Young-diagram inequalities for an SU(3) strip with two sites, one triangle and one square per cell

For each n ∈ ℤ, the sites aₙ and bₙ have three states (colours), P swaps two sites, and

H = Σₙ [P(aₙ, bₙ) + P(aₙ, aₙ₊₁) + P(aₙ, aₙ₊₂) + P(bₙ, bₙ₊₂)].

Bound the ground-state energy per cell, e, in exact rationals.

Bounds are rounded outwards (lower ones down, upper ones up), but values after ≈ are rounded to the nearest. The gap and percentages come from the printed bounds.

Averaged over n, let x = ⟨P(aₙ, bₙ)⟩, y = ⟨P(aₙ, aₙ₊₁)⟩, z = ⟨P(aₙ, aₙ₊₂)⟩ and u = ⟨P(bₙ, bₙ₊₂)⟩, so that e = x + y + z + u. A block here is two groups of sites, with one coupling inside each and one between them. The sum P(A) of all swaps in a group equals Σ(column − row) over the boxes of its Young diagram, which has at most three rows and is written by row lengths. The swaps across are P(A; B) = P(A ∪ B) − P(A) − P(B), and α⊗β → γ gives the diagrams of A, B and A ∪ B. A block's lowest level is a linear inequality on the means, and a linear program combines these.

Single bonds give x ≥ −1, y ≥ −1, z ≥ −1 and u ≥ −1, so e ≥ −1 − 1 − 1 − 1 = −4. Such blocks of three gain nothing in x, y, z and u alone.

Blocks of four sites:
- P(a₁, b₂, a₃; a₂) is least for [21]⊗[1] → [211], at −2 − 0 = −2, so x + 2y ≥ −2 (the last optimum had −3).
- P(a₁, b₃; b₁, a₃) is least for [11]⊗[2] → [211], at −2 + 1 − 1 = −2, tied with [2]⊗[11] → [211] and [2]⊗[2] → [22], so 2x + z + u ≥ −2 (was −4).
- P(b₁, a₃, b₅; b₃) is least for [21]⊗[1] → [211], at −2 − 0 = −2, so x + 2u ≥ −2 (was −3).
- P(a₁, a₄; a₂, a₃) is least for [11]⊗[2] → [211], at −2 + 1 − 1 = −2, tied with [2]⊗[11] → [211] and [2]⊗[2] → [22], so y + z ≥ −1 (was −2).
Then e = (1/8)(x + 2y) + (1/4)(2x + z + u) + (3/8)(x + 2u) + (3/4)(y + z) ≥ −1/4 − 1/2 − 3/4 − 3/4 = −9/4 = −2.25. An optimal point is x = −1/2, y = −3/4, z = −1/4, u = −3/4.

Blocks of five sites:
- P(a₁, b₂, a₃, a₄; a₂) is least for [22]⊗[1] → [221], at −2 − 0 = −2, tied with [31]⊗[1] → [311], so x + 2y + z ≥ −2 (was −9/4).
Then e = (1/5)(x + 2y + z) + (1/5)(2x + z + u) + (2/5)(x + 2u) + (3/5)(y + z) ≥ −2/5 − 2/5 − 4/5 − 3/5 = −11/5 = −2.2. An optimal point is x = −2/5, y = −3/5, z = −2/5, u = −4/5.

Blocks of six sites:
- P(a₁, a₂, b₃, a₄, a₅; a₃) is least for [32]⊗[1] → [321], at 0 − 2 = −2, tied with [41]⊗[1] → [411], so x + 2y + 2z ≥ −2 (was −12/5).
Then e = (1/2)(x + 2y + 2z) + (1/2)(x + 2u) ≥ −1 − 1 = −2. An optimal point is x = 0, y = −4/5, z = −1/5, u = −1.

All two-group blocks of up to six among nine consecutive sites (ordered a₁, b₁, a₂, …), with 13 unknowns, stay at −2.

From above, take products of antisymmetrized blocks. A swap is −1 inside one, and between blocks its mean is the chance of equal colours. Periods of 1, 2, 3 and 4 cells were searched.
- Single sites, repeated every three cells: give colour 1 to a₁, b₃, colour 2 to b₁, a₂ and colour 3 to b₂, a₃. Then x = 0, y = 0, z = 0 and u = 0, so e ≤ 0.
- Pairs, repeated every three cells: antisymmetrize b₁b₃ in colours {1, 2} and a₂a₃ in colours {1, 2}; give colour 3 to a₁, b₂. Then x = (2×0 + 1/2)/3 = 1/6, y = (2×0 − 1)/3 = −1/3, z = (2×0 + 1/2)/3 = 1/6 and u = (−1 + 2×0)/3 = −1/3, so e ≤ −1/3 ≈ −0.3333.
- Up to three sites, repeated every three cells: antisymmetrize a₁a₂a₃ in a singlet and b₁b₃b₅ in a singlet. Then x = 1/3, y = (−2×1 + 1/3)/3 = −5/9, z = (−1 + 2×1/3)/3 = −1/9 and u = (−2×1 + 1/3)/3 = −5/9, so e ≤ −8/9 ≈ −0.8889.

Numerically, weighted clusters of 9 sites certify e ≥ −1.912 (1 s), and a matrix-product state of bond dimension 32 certifies e ≤ −1.258 (4 s). The gap between the rational bounds −2 and −8/9 is 1.11, about 43% of the best upper bound's depth below the infinite-temperature energy of 4/3.

The matrix-product state has x = −0.170, y = −0.459, z = −0.128 and u = −0.502 (uncertified).

With coupling J on the u bonds, e = x + y + z + Ju. The inequalities above give:

J | optimal x, y, z, u | e ≥
0 to 1/4 | −1, −1/2, 0, 0 | −3/2
1/4 to 1 | −2/3, −2/3, 0, −2/3 | −4/3 − (2/3)J
1 to 4 | 0, −4/5, −1/5, −1 | −1 − J